A sum of squares for a compass model on a graph of six sites and eight bonds

Each site has a spin ½ with Pauli matrices X, Y, Z, and a string is a product of these. Enclose the lowest eigenvalue E₀ of
  (a) H = −3Z₁Z₂ − 3X₁X₃ − X₂X₃ − Y₂Y₄ − 3Z₃Z₅ − Y₃Y₆ − X₄X₆ − 3X₅X₆
  (b) H = X₁X₂ + Z₁Z₃ + 3Z₂Z₃ + Y₂Y₄ + 3X₃X₅ + Y₃Y₆ + X₄X₆ + Z₅Z₆

Bounds are rounded outwards (lower ones down, upper ones up). Unless stated otherwise, percentages come from the rounded numbers as printed.

(a) Giving each term its own lowest eigenvalue, E₀ ≥ −16. The aim is to write the energy as a constant plus squares A†A, whose means cannot be negative. In A†A, two strings with real coefficients leave a cross term only if they commute, and a relative factor i reverses that. Take
  A₁ = 9 − 6Z₃Z₅ − 2Y₃Y₆ − 6X₅X₆ + 3iX₁Y₃Z₅
    A₁†A₁ = 166 − 108Z₃Z₅ − 36Y₃Y₆ − 108X₅X₆ − 36X₁X₃ − 36X₁Y₃Y₅X₆
  A₂ = 2 − Y₂Y₄ − 2X₄X₆
    A₂² = 9 − 4Y₂Y₄ − 8X₄X₆
  A₃ = 2 − 3X₁X₃ − 2iY₁Z₂X₃ − iZ₃Y₅X₆
    A₃†A₃ = 18 − 12X₁X₃ − 12Z₁Z₂ + 6X₁Y₃Y₅X₆
  A₄ = 3 − 2Z₁Z₂ − 2X₂X₃ − Y₂Y₄
    A₄² = 18 − 12Z₁Z₂ − 12X₂X₃ − 6Y₂Y₄
Let W = 2A₁†A₁ + 9A₂² + 12A₃†A₃ + 6A₄², and compare it with the energy term by term:
operator | coefficient in W | in 72H
Z₁Z₂ | 12·(−12) + 6·(−12) = −216 | −216
X₁X₃ | 2·(−36) + 12·(−12) = −216 | −216
X₂X₃ | 6·(−12) = −72 | −72
Y₂Y₄ | 9·(−4) + 6·(−6) = −72 | −72
Z₃Z₅ | 2·(−108) = −216 | −216
Y₃Y₆ | 2·(−36) = −72 | −72
X₄X₆ | 9·(−8) = −72 | −72
X₅X₆ | 2·(−108) = −216 | −216
X₁Y₃Y₅X₆ | 2·(−36) + 12·6 = 0 | 0
1 | 2·166 + 9·9 + 12·18 + 6·18 = 737 | 0
So 72H = W − 737. As ⟨W⟩ ≥ 0, E₀ ≥ −737/72 ≥ −10.2362.

For an upper bound, take these blocks side by side (unnormalized, with Z = 1 on ↑):
  3|↑↑↑⟩ + 4|↑↑↓⟩ + 2|↑↓↑⟩ + |↑↓↓⟩ + |↓↑↑⟩ + 2|↓↑↓⟩ + 4|↓↓↑⟩ + 3|↓↓↓⟩ on sites 1, 2 and 4, with ⟨X₁⟩ = 11/15, ⟨X₂⟩ = ⟨Z₁Z₂⟩ = 2/3, ⟨X₄⟩ = 14/15, ⟨Y₂Y₄⟩ = 1/3
  4|↑↑↑⟩ + 4|↑↑↓⟩ + 2|↑↓↑⟩ + 3|↑↓↓⟩ + 3|↓↑↑⟩ + 2|↓↑↓⟩ + 4|↓↓↑⟩ + 4|↓↓↓⟩ on sites 3, 5 and 6, with ⟨X₃⟩ = ⟨X₅X₆⟩ = 8/9, ⟨X₆⟩ = 44/45, ⟨Y₃Y₆⟩ = 8/45, ⟨Z₃Z₅⟩ = 19/45
A term's mean is the product of its parts' means in the blocks. This gives ⟨H⟩ = −3·(2/3) − 3·(11/15)·(8/9) − (2/3)·(8/9) − 1/3 − 3·(19/45) − 8/45 − (14/15)·(44/45) − 3·(8/9) = −6686/675 ≤ −9.9051.

Hence −10.2362 ≤ E₀ ≤ −9.9051, a gap of 3.3% of the trial energy's depth below the spectrum's mean (at 0). Numerically (uncertified) E₀ ≈ −10.0702, so the lower bound has 50% of the slack. Of the unrounded lower bound's slack in the ground state, in shares rounded to add up, the squares in turn hold 28%, 27%, 21%, 24%.

(b) Term by term, E₀ ≥ −12. Take
  A₁ = 5 + Y₃Y₆ + 4X₄X₆ + 2Z₅Z₆ − iZ₂Y₃X₅
    A₁†A₁ = 47 + 10Y₃Y₆ + 40X₄X₆ + 20Z₅Z₆ + 4Z₂Y₃Y₅Z₆
  A₂ = 5 + X₁X₂ + Z₁Z₃ + 3Z₂Z₃ + Y₂Y₄ + iX₁Y₂Z₃ − iX₂Z₃Y₄ + iX₃Y₅Z₆ − Z₁Z₂
    A₂†A₂ = 41 + 16X₁X₂ + 4Z₁Z₃ + 24Z₂Z₃ + 16Y₂Y₄ − 4Z₁Z₂ − 2Z₁Y₃Y₅Z₆ − 6Z₂Y₃Y₅Z₆
  A₃ = 6 + Z₁Z₃ + 2Z₂Z₃ + 4X₃X₅ + Y₃Y₆ − iX₃Y₅Z₆
    A₃†A₃ = 59 + 12Z₁Z₃ + 24Z₂Z₃ + 48X₃X₅ + 12Y₃Y₆ + 4Z₁Z₂ + 2Z₁Y₃Y₅Z₆ + 4Z₂Y₃Y₅Z₆ + 8Z₅Z₆
Let W = 2A₁†A₁ + 5A₂†A₂ + 5A₃†A₃:
operator | in W | in 80H
X₁X₂ | 5·16 = 80 | 80
Z₁Z₃ | 5·4 + 5·12 = 80 | 80
Z₂Z₃ | 5·24 + 5·24 = 240 | 240
Y₂Y₄ | 5·16 = 80 | 80
X₃X₅ | 5·48 = 240 | 240
Y₃Y₆ | 2·10 + 5·12 = 80 | 80
X₄X₆ | 2·40 = 80 | 80
Z₅Z₆ | 2·20 + 5·8 = 80 | 80
Z₂Y₃Y₅Z₆ | 2·4 + 5·(−6) + 5·4 = −2 | 0
Z₁Z₂ | 5·(−4) + 5·4 = 0 | 0
Z₁Y₃Y₅Z₆ | 5·(−2) + 5·2 = 0 | 0
1 | 2·47 + 5·41 + 5·59 = 594 | 0
So 80H = W − 594 + 2Z₂Y₃Y₅Z₆. As ⟨W⟩ ≥ 0 and no string's mean exceeds 1 in size, E₀ ≥ (−594 − 2)/80 = −7.45.

For an upper bound, take these blocks side by side:
  6|↑↑⟩ − |↓↓⟩ on sites 1 and 2, with ⟨Z₁⟩ = ⟨Z₂⟩ = 35/37, ⟨Y₂⟩ = 0, ⟨X₁X₂⟩ = −12/37
  |↑↑⟩ − 3|↓↓⟩ on sites 3 and 5, with ⟨Y₃⟩ = 0, ⟨Z₃⟩ = ⟨Z₅⟩ = −4/5, ⟨X₃X₅⟩ = −3/5
  2|↑↑⟩ − |↓↓⟩ on sites 4 and 6, with ⟨Y₄⟩ = ⟨Y₆⟩ = 0, ⟨Z₆⟩ = 3/5, ⟨X₄X₆⟩ = −4/5
This gives ⟨H⟩ = −12/37 + (35/37)·(−4/5) + 3·(35/37)·(−4/5) + 3·(−3/5) − 4/5 + (−4/5)·(3/5) = −5949/925 ≤ −6.4313.

Hence −7.45 ≤ E₀ ≤ −6.4313, a gap of 16% of the trial energy's depth below the spectrum's mean (at 0). Numerically E₀ ≈ −7.1200, so the upper bound has 68% of the slack. The squares hold 34%, 27%, 30%, and the leftover terms 9%.